Casimir bounds for Cu₆Ni₃ as a triangle of triangles

Sites 1, 3, 4, 6, 7, 9 are Cu²⁺ (s = 1/2); sites 2, 5, 8 are Ni²⁺ (s = 1). H = Σ J Sᵢ·Sⱼ over 12 bonds (model values, cm⁻¹):
J = 60 on 1–2, 2–3, 4–5, 5–6, 7–8, 8–9
J = 10 on 1–3, 1–9, 3–4, 4–6, 6–7, 7–9
Bound E₀, the lowest of its 1728 energies, by splitting H into solvable pieces.

Bounds are rounded outwards (lower ones down, upper ones up). Gaps, the slack and its shares come from the printed numbers.

If H is a sum of pieces, E₀ is at least the sum of their lowest eigenvalues. S(A) sums the spins on the sites A, so S(A)² = Σ s(s+1) + 2Σ Sᵢ·Sⱼ. Two such spins of sizes a and b, coupled to c (written a ⊗ b → c), have S(A)·S(B) = [c(c+1) − a(a+1) − b(b+1)]/2. Images are under the 6 symmetries generated by (1 3)(4 9)(5 8)(6 7) and (1 4 7)(2 5 8)(3 6 9).

Minimizing each bond, E₀ ≥ −6×60×(1/2)×(1 + 1) − 6×10×(1/2)×(1/2 + 1) = −405. That would need S₁·S(2,3,9) = −1 − 2×0.75 = −2.5, below its minimum −1.5.

A star is a site with some of its neighbours. A linear program shares the couplings among stars:
  5 S₁·S(2,3,9) ≥ −5×(1/2)×(2 + 1) = −7.5; likewise S₃·S(1,2,4), S₄·S(3,5,6), S₆·S(4,5,7), S₇·S(6,8,9) and S₉·S(1,7,8)
  55 S₂·S(1,3) ≥ −55×1×(1 + 1) = −110; likewise S₅·S(4,6) and S₈·S(7,9)
Pairs in several pieces get their full J: 55 + 5 = 60 on 1–2; 2×5 = 10 on 1–3, 1–9 (and pairs equivalent by symmetry). So E₀ ≥ −6×7.5 − 3×110 = −375. No weights do better: ⟨Sᵢ·Sⱼ⟩ = −1 on 1–2, 2–3, 4–5, 5–6, 7–8, 8–9; −0.25 on 1–3, 1–9, 3–4, 4–6, 6–7, 7–9 obeys all such inequalities at this energy. But it makes S(1,2,3)² = 3.5 + 2×(−2×1 − 0.25) = −1, below its minimum 0.

Adding triangles:
  5 S₁·S(2,9) ≥ −5×(1/2)×(3/2 + 1) = −6.25; likewise S₃·S(2,4), S₄·S(3,5), S₆·S(5,7), S₇·S(6,8) and S₉·S(1,8)
  5 S(1,2,3)² ≥ 0; likewise S(4,5,6)² and S(7,8,9)²
  45 S₂·S(1,3) ≥ −45×1×(1 + 1) = −90; likewise S₅·S(4,6) and S₈·S(7,9)
Pairs in several pieces get their full J: 45 + 10 + 5 = 60 on 1–2; 2×5 = 10 on 1–9 (and pairs equivalent by symmetry). Subtract the squares' s(s+1) terms, 30×0.75 + 15×2 = 52.5. So E₀ ≥ −6×6.25 − 3×90 − 52.5 = −360.

S(A)², S(B)² and S(A)·S(B) commute, so mixed pieces are solvable too, bonded or not:
  −(13/19) S(1,2,3)·S(4,6,9) + (53/19) S(1,2,3)² is least at 0 ⊗ 3/2 → 3/2: −(13/19)×0 + (53/19)×0 = 0 [6 images]
  (25/19) S₁·S(2,4,7,9) + (5/38) S(2,4,7,9)² is least at 1/2 ⊗ 5/2 → 2: (25/19)×(−7/4) + (5/38)×(35/4) = −175/152 [6 images]
  −(16/19) S₁·S(3,7,8) + (4/19) S(3,7,8)² is least at 1/2 ⊗ 1 → 3/2: −(16/19)×(1/2) + (4/19)×2 = 0 [6 images]
  (96/19) S₁·S(2,9) + (16/19) S(2,9)² is least at 1/2 ⊗ 3/2 → 1: (96/19)×(−5/4) + (16/19)×(15/4) = −60/19 [6 images]
  (799/19) S₁·S₂ ≥ −(799/19)×(1/2)×(1 + 1) = −799/19; likewise S₂·S₃, S₄·S₅, S₅·S₆, S₇·S₈ and S₈·S₉
Pairs in several pieces get their full J: 799/19 + 2×106/19 + 96/19 + 25/19 + 8/19 = 60 on 1–2; 2×106/19 + 2×5/19 − 2×16/19 = 10 on 1–3; 2×25/19 + 5/19 − 3×13/19 − 16/19 = 0 on 1–4; 8/19 + 5/19 − 13/19 = 0 on 1–5; 2×8/19 + 2×5/19 − 2×13/19 = 0 on 1–6; 32/19 + 2×5/19 − 2×13/19 − 16/19 = 0 on 1–8; 2×96/19 + 2×25/19 − 4×13/19 = 10 on 1–9 (and pairs equivalent by symmetry). Subtract the squares' s(s+1) terms, (825/19)×(3/4) + (453/19)×2 = 321/4. So E₀ ≥ −6×175/152 − 6×60/19 − 6×799/19 − 321/4 = −6810/19.

Any state's mean energy bounds E₀ from above. A collinear state with 2, 4, 6, 8 down frustrates 1–3, 1–9, 4–6, 7–9 and gives −6×30 − 2×2.5 + 4×2.5 = −175. In a coupled state Sᵢ acts as gᵢS(A) (projection theorem), with g = 1 at first. Joining A to B adds the energy K times the product S(A)·S(B), where K = Σ J gᵢgⱼ over the bonds between them:
  Align S(1,3) to 1: g = 1/2, inner bonds 10×0.25 = 2.5.
  Align S(4,6) to 1: g = 1/2, inner bonds 10×0.25 = 2.5.
  Align S(7,9) to 1: g = 1/2, inner bonds 10×0.25 = 2.5.
  S(1,3) with S₂, 1 ⊗ 1 → 0: product (0 − 2 − 2)/2 = −2, K = 2×60×(1/2) = 60, energy −120.
  S(7,9) with S₈, 1 ⊗ 1 → 0: product (0 − 2 − 2)/2 = −2, K = 2×60×(1/2) = 60, energy −120.
  S(4,6) with S₅, 1 ⊗ 1 → 0: product (0 − 2 − 2)/2 = −2, K = 2×60×(1/2) = 60, energy −120.
So E₀ ≤ 3×2.5 − 3×120 = −352.5, with S = 0.

method | certified E₀ | relative gap to −352.894
12 bonds | ≥ −405.00 | 15%
+ 27 stars | ≥ −375.00 | 6.3%
+ 3 triangles | ≥ −360.00 | 2.0%
30 pieces as above | ≥ −358.43 | 1.6%
SDP, ⟨O†O⟩ ≥ 0 for O linear in the spins (8 moments, <0.1 s) | ≥ −431.56 | 22%
SDP, O quadratic (97 moments, 0.1 s) | ≥ −352.904 | 0.0028%
collinear | ≤ −175.00 | 50%
coupled | ≤ −352.50 | 0.11%
diagonalization (blocks ≤ 105, <0.1 s) | −352.895 to −352.894 | 0

Uncertified ⟨Sᵢ·Sⱼ⟩, averaged over images, in the ground state (coupled state in brackets): −0.999 (−1.000) on 1–2, 0.250 (0.250) on 1–3, −0.027 (0.000) on 1–9. The last split's slack, −352.894 + 358.43 = 5.536, divides among its pieces by how far their means in that state (from unrounded correlations) exceed their minima:
piece | mean | minimum | share with images
(25/19) S₁·S(2,4,7,9) + (5/38) S(2,4,7,9)² | −0.736 | −175/152 | 45%
(96/19) S₁·S(2,9) + (16/19) S(2,9)² | −2.802 | −60/19 | 39%
−(16/19) S₁·S(3,7,8) + (4/19) S(3,7,8)² | 0.089 | 0 | 10%
(799/19) S₁·S₂ | −42.004 | −799/19 | 5%
−(13/19) S(1,2,3)·S(4,6,9) + (53/19) S(1,2,3)² | 0.012 | 0 | 1%

Diagonalization finds S = 0 for the ground state. It puts other total spins, led by 1, above −294.71, so at least 58.184 cm⁻¹ higher.